A two-dimensional donor with Rashba and Dresselhaus couplings, in an in-plane Zeeman field

In effective atomic units, H = ½p² + 2σ_xp_y − σ_yp_x − 0.25σ_x − 1/r, with Pauli matrices σ. The Rashba and Dresselhaus constants are 1.5 and 0.5, with x along [110]. Enclose E, the lowest level with even parity under x → −x combined with σ_x, in the 2D continuum.

Bounds are rounded outwards (lower ones down, upper ones up). Gaps and percentages come from the printed numbers.

Without the attraction, H₀ has the lowest band ½p² − √((2p_y − 0.25)² + p_x²). At its minimum the spin lies along the field, and the energy is E₀ = −2²/2 − 0.25 = −2.25. Below, a label (m, spin) stands for its normalized projection on the mirror sector, so that m = 0 with ↑ has the spinor (|↑⟩ + |↓⟩)/√2.

Absorbing the coupling into a matrix gauge field costs at most (1 + 4)/2, so the diamagnetic inequality gives E ≥ −2 − 2.5 − 0.25 = −4.75. Giving 0.245p² to the attraction puts its lowest level in this sector, n = 1/2, at −2/0.49. Then the band of H₀ − 0.245p² starts at −2²/1.02 − 0.25 = −851/204. Together, E ≥ −8.254. From above, the trial function e^(−λr) with n, m, spin = 1/2, 0, ↑ has ⟨H⟩ = 0.5λ² − 2λ − 0.25, and λ = 2 gives E ≤ −2.25.

To prove E ≥ ε, show that H − ε has no negative eigenvalue. For a share t of the kinetic energy, write H − ε = [t(p² + λ²)/2 − 1/r] + W. The bracket is diagonal in the Sturmians, which are Coulomb functions with the common exponent λ and ⟨1/r⟩ = 1. Its entries are tλn − 1, with n = radial nodes + |m| + ½, so only the first few are negative. If W ≥ 0, then W ≥ WP(PWP)⁻¹PW for any projector P (Aronszajn), and with P on a few Sturmians that leaves a finite matrix. For one function φ, with w = ⟨s, Wφ⟩ on each Sturmian s, the determinant changes sign, so that one negative eigenvalue is lifted, if ⟨φ, Wφ⟩ + Σw²/(tλn − 1) < 0. Sturmians left out of a table have w = 0.

Take t = 0.4, λ = 3 and ε = −5.5. Then the band of H₀ − 0.2p² starts at −2²/1.2 − 0.25 = −43/12. That is at least ε + tλ²/2 = −3.7, so W ≥ 0. For the single Sturmian φ with n, m, spin = 1/2, 0, ↑,
  Wφ = [0.9/r + 1 + 2σ_xp_y − σ_yp_x − 0.25σ_x]φ.
The table has each operator's element between s and φ at λ = 1. By scaling, w is their sum with the weights 1/3 ≈ 0.33333, 2, −1 and −0.25/3 ≈ −0.083333, plus 0.9 for s = φ.
s (n, m, spin) | overlap | σ_xp_y | σ_yp_x | σ_x | w | tλn − 1 | w²/(tλn − 1)
1/2, 0, ↑ | 1/2 | 0 | 0 | 1/2 | 1.025 | −0.4 | −2.627
3/2, 0, ↑ | −1/2 | 0 | 0 | −1/2 | −0.1250 | 0.8 | 0.01953
3/2, 1, ↑ | 0 | √2/4 | √2/4 | 0 | 0.3536 | 0.8 | 0.1563
3/2, 1, ↓ | 0 | √2/4 | −√2/4 | 0 | 1.061 | 0.8 | 1.407
The last column and ⟨φ, Wφ⟩ = 1.025 add up to −0.019 < 0. That lifts the bracket's only negative entry, so E ≥ −5.5.

A mixture φ = Σ c·s does better, at t = 0.32, λ = 3 and ε = −4.69. Then the band of H₀ − 0.16p² starts at −2²/1.36 − 0.25 = −217/68. That covers ε + tλ²/2 = −3.25. With ⟨X⟩ for ⟨s, Xφ⟩ at λ = 3,
  w = ⟨s, Wφ⟩ = 2.04·n·c + 0.19⟨1⟩ + 2⟨σ_xp_y⟩ − ⟨σ_yp_x⟩ − 0.25⟨σ_x⟩.
s (n, m, spin) | c | ⟨1⟩ | ⟨σ_xp_y⟩ | ⟨σ_yp_x⟩ | ⟨σ_x⟩ | w | tλn − 1 | w²/(tλn − 1)
1/2, 0, ↑ | 15 | 2.5000 | −1.7678 | 1.0607 | 2.5000 | 10.554 | −0.52 | −214.21
3/2, 0, ↑ | 0 | −2.5000 | 0 | 0 | −2.5000 | 0.15000 | 0.44 | 0.0511
3/2, 1, ↑ | −1 | −0.50000 | 5.3033 | 5.3033 | −2.0000 | 2.6483 | 0.44 | 15.940
3/2, 1, ↓ | −4 | −2.0000 | 5.3033 | −5.3033 | −0.50000 | 3.4149 | 0.44 | 26.504
5/2, 0, ↑ | 0 | 0 | 1.76777 | −1.06066 | 0 | 4.5962 | 1.4 | 15.089
5/2, 1, ↑ | 0 | 0.28868 | 0 | 0 | 1.1547 | −0.23383 | 1.4 | 0.0391
5/2, 1, ↓ | 0 | 1.1547 | 0 | 0 | 0.28868 | 0.14722 | 1.4 | 0.0155
5/2, 2, ↑ | 0 | 0 | −3.4641 | −3.4641 | 0 | −3.4641 | 1.4 | 8.5714
5/2, 2, ↓ | 0 | 0 | −0.86603 | 0.86603 | 0 | −2.5981 | 1.4 | 4.8215
Here Σ cw = 142.0 and the last column sums to −143.2. Their total is negative, so E ≥ −4.69.

Now P takes all Sturmians with n ≤ N. The upper bound is Rayleigh–Ritz's in the same shells, with its own λ, and both are checked in interval arithmetic.
N | functions | λ | t | lower | upper | gap/binding | seconds, given λ
1/2 | 1 | 3 | 0.4 | −5.5 | −2.2 | 1.5 | 0.009
3/2 | 4 | 3 | 0.32 | −4.66 | −4.10 | 0.26 | 0.009
5/2 | 9 | 3 | 0.3 | −4.486 | −4.367 | 0.054 | 0.009
9/2 | 25 | 3 | 0.298 | −4.4410 | −4.4370 | 0.0018 | 0.01
13/2 | 49 | 3 | 0.297 | −4.439630 | −4.439508 | 5.6e-5 | 0.02
19/2 | 100 | 3 | 0.297 | −4.43958878 | −4.43958819 | 2.7e-7 | 0.03
The binding energy obeys 2.18958819 ≤ E₀ − E ≤ 2.18958878, and relative gaps use its lower end. The earlier lower bounds fall short of the best upper one by 14% (diamagnetic inequality), 174% (shared kinetic energy), 48% (one-function projection) and 11% (mixture).

Perturbation theory from −2 adds −0.25 at first order, and −2.5 (|m| = 1) at second order. Its total, −4.750, is below the best lower bound by 14% of the binding energy.

Keeping only the lowest angular momenta, at N = 13/2 and the same λ, with t searched afresh:
max abs(m) | its weight in ψ at N = 19/2 (uncertified) | lower | upper
0 | 0.6391 | −5.39 | −2.2
1 | 0.3100 | −4.60 | −4.23
2 | 0.0422 | −4.466 | −4.401
3 | 0.0076 | −4.4429 | −4.4347
4 | 9.6e-4 | −4.44009 | −4.43872

The best Ritz function's moments (uncertified), with the first trial's in brackets, are ⟨1/r⟩ ≈ 4.24 (4.00), ⟨r⟩ ≈ 0.464 (0.500), ⟨σ_xp_y⟩ ≈ −1.88 (0), ⟨σ_yp_x⟩ ≈ 0.411 (0) and ⟨σ_x⟩ ≈ 0.947 (1.00).

Other levels, bounded the same way:
sector | level | lower | upper | level − E ≥ | ≤
odd mirror parity | 1 | −3.9732 | −3.9731 | 0.4663 | 0.4665

Varying a factor on the coupling:
factor | E₀ | binding at least | at most
0.3 | −0.43 | 2.0342 | 2.0343
0.7 | −1.23 | 2.1292 | 2.1293
1 | −2.25 | 2.1895 | 2.1896
1.4 | −4.17 | 2.2410 | 2.2411